Is there a bond in the 14rδ state of NH⁷⁺?

An electron in ℝ³ has H = −½Δ − 7/r_A − 1/r_B in atomic units, with A and B fixed R apart. In ξ = (r_A+r_B)/R and η = (r_B−r_A)/R, the level that becomes 14r in the united atom, 14rδ, has axial angular momentum m = 2, no node in ξ and 11 nodes in η. With its energy E(R), does W = E + 7/R have a well, or dip under its limit at infinite R?

Bounds are rounded outwards (lower ones down, upper ones up), with the well's depth rounded down and distances after "good to" up. The percentage comes from the printed numbers.

The levels 3dδ, 4fδ, … differ only in η nodes and never cross. At large R the first 11 go to A's n = 3 to 13, so 14rδ ends at −1/8 on A, with n = 14 and parabolic numbers n₁ = 0, n₂ = 11. There W ≈ −1/8 + 6/R − 33/R² − 1062/R³ (uncertified), which repels at long range through the charges 1 and 6 of the fragments.

With E = −2p²/R², 2r_Ar_B(H−E) is the sum of X = −∂(ξ²−1)∂ + 4/(ξ²−1) + p²(ξ²−1) − 8Rξ on ξ > 1 and Y = −∂(1−η²)∂ + 4/(1−η²) + p²(1−η²) − 6Rη on |η| < 1. X's lowest eigenvalue α and Y's twelfth β grow with p and cancel at the level, so 14rδ lies above a trial energy exactly when α + β > 0 there. On Laguerre and Legendre series, X and Y are diagonal plus a sum of squares. Dropping the squares beyond a cut gives exact floors under α and β, and zeroing the coefficients beyond it gives ceilings.
An uncertified scan of the curve suggests three distances, and their energies the trial value W = −0.0567, where p² = 3.5R + 0.02835R²:
R = 60, p² ≈ 312.06: α ≥ −419.7 and β ≥ 420.4, so α + β ≥ 0.7.
R = 65, p² ≈ 347.28: α ≤ −454.9 and β ≤ 454.8, so α + β ≤ −0.1.
R = 70, p² ≈ 383.92: α ≥ −490.2 and β ≥ 490.3, so α + β ≥ 0.1.
So W is under −0.0567 at 65 but above it at 60 and 70, and has a minimum between. Shorter cuts at N Laguerre and L Legendre terms show how many that takes:
N | L | W(60) ≥ | W(65) ≤ | W(70) ≥ | well? | time
3 | 21 | −0.14047 | −0.04661 | −0.27171 | undecided | 20 ms
3 | 24 | −0.08432 | −0.05489 | −0.13882 | undecided | 20 ms
3 | 27 | −0.06007 | −0.05662 | −0.07324 | undecided | 20 ms
3 | 30 | −0.05924 | −0.05676 | −0.05976 | undecided | 20 ms
4 | 30 | −0.05611 | −0.05681 | −0.05674 | yes | 20 ms
5 | 33 | −0.05602 | −0.05682 | −0.05660 | yes | 20 ms

Closer triples narrow it. W(65) is at least 6.8×10⁻⁶ under W(64) and 2.2×10⁻⁵ under W(66). W(64.6) is at least 1.2×10⁻⁶ under W(64.4) and 1.7×10⁻⁷ under W(64.8). W(64.68) is at least 1.8×10⁻⁹ under W(64.66) and 1.1×10⁻⁸ under W(64.7). So a minimum lies within 0.02 of 64.68, where W ≤ −0.05683.

Here are more enclosures along 14rδ. The kinetic energy T, and W's slope, which the virial theorem gives as −(W+T)/R from unrounded values, are uncertified.
R | E | W + 1/8 | T | slope
39 | [−0.1876, −0.1875] | [0.1168, 0.1170] | 0.197 | −0.0048
52 | [−0.18166, −0.18165] | [0.07795, 0.07797] | 0.133 | −0.0017
65 | [−0.16453, −0.16452] | [0.06816, 0.06818] | 0.0562 | 1.0×10⁻⁵
74 | [−0.15103, −0.15102] | [0.06856, 0.06858] | 0.0563 | 1.4×10⁻⁶
81 | [−0.14592, −0.14591] | [0.06549, 0.06551] | 0.109 | −0.00061
100 | [−0.1399, −0.1398] | [0.0551, 0.0552] | 0.118 | −0.00048
160 | [−0.1329, −0.1328] | [0.0358, 0.0360] | 0.123 | −0.00021

To cover the gaps between these points, note that the product RE falls as R grows, with slope −T. So a floor under E at R keeps W ≥ −0.0572 inwards as far as (RE + 7)/(−0.0572):
E(74) ≥ −0.15103 gives RW ≥ −4.17622, good to 73.02.
E(73.02) ≥ −0.15232 gives RW ≥ −4.1224064, good to 72.08.
E(72.08) ≥ −0.1536 gives RW ≥ −4.071488, good to 71.18.
E(71.18) ≥ −0.15488 gives RW ≥ −4.0243584, good to 70.36.
E(70.36) ≥ −0.15607 gives RW ≥ −3.9810852, good to 69.6.
E(69.6) ≥ −0.1572 gives RW ≥ −3.94112, good to 68.91.
E(68.91) ≥ −0.15825 gives RW ≥ −3.9050075, good to 68.27.
E(68.27) ≥ −0.15924 gives RW ≥ −3.8713148, good to 67.69.
E(67.69) ≥ −0.16015 gives RW ≥ −3.8405535, good to 67.15.
E(67.15) ≥ −0.16101 gives RW ≥ −3.8118215, good to 66.65.
In all, 29 steps reach 0, the shortest 0.40 long at R = 64.5. W ≥ −0.0569 takes 78 steps (2.3 s). W ≥ −0.05684 takes 223 steps (4.5 s).

So the least W for R ≤ 74 is in [−0.05684, −0.05683], a gap of 2.5% of the depth 0.000403 that comes next. Leaving the well outwards costs at least 0.000403 hartree, as W(74) ≥ −0.056427. Its bottom is at least 0.068 above −1/8, so this well is only metastable.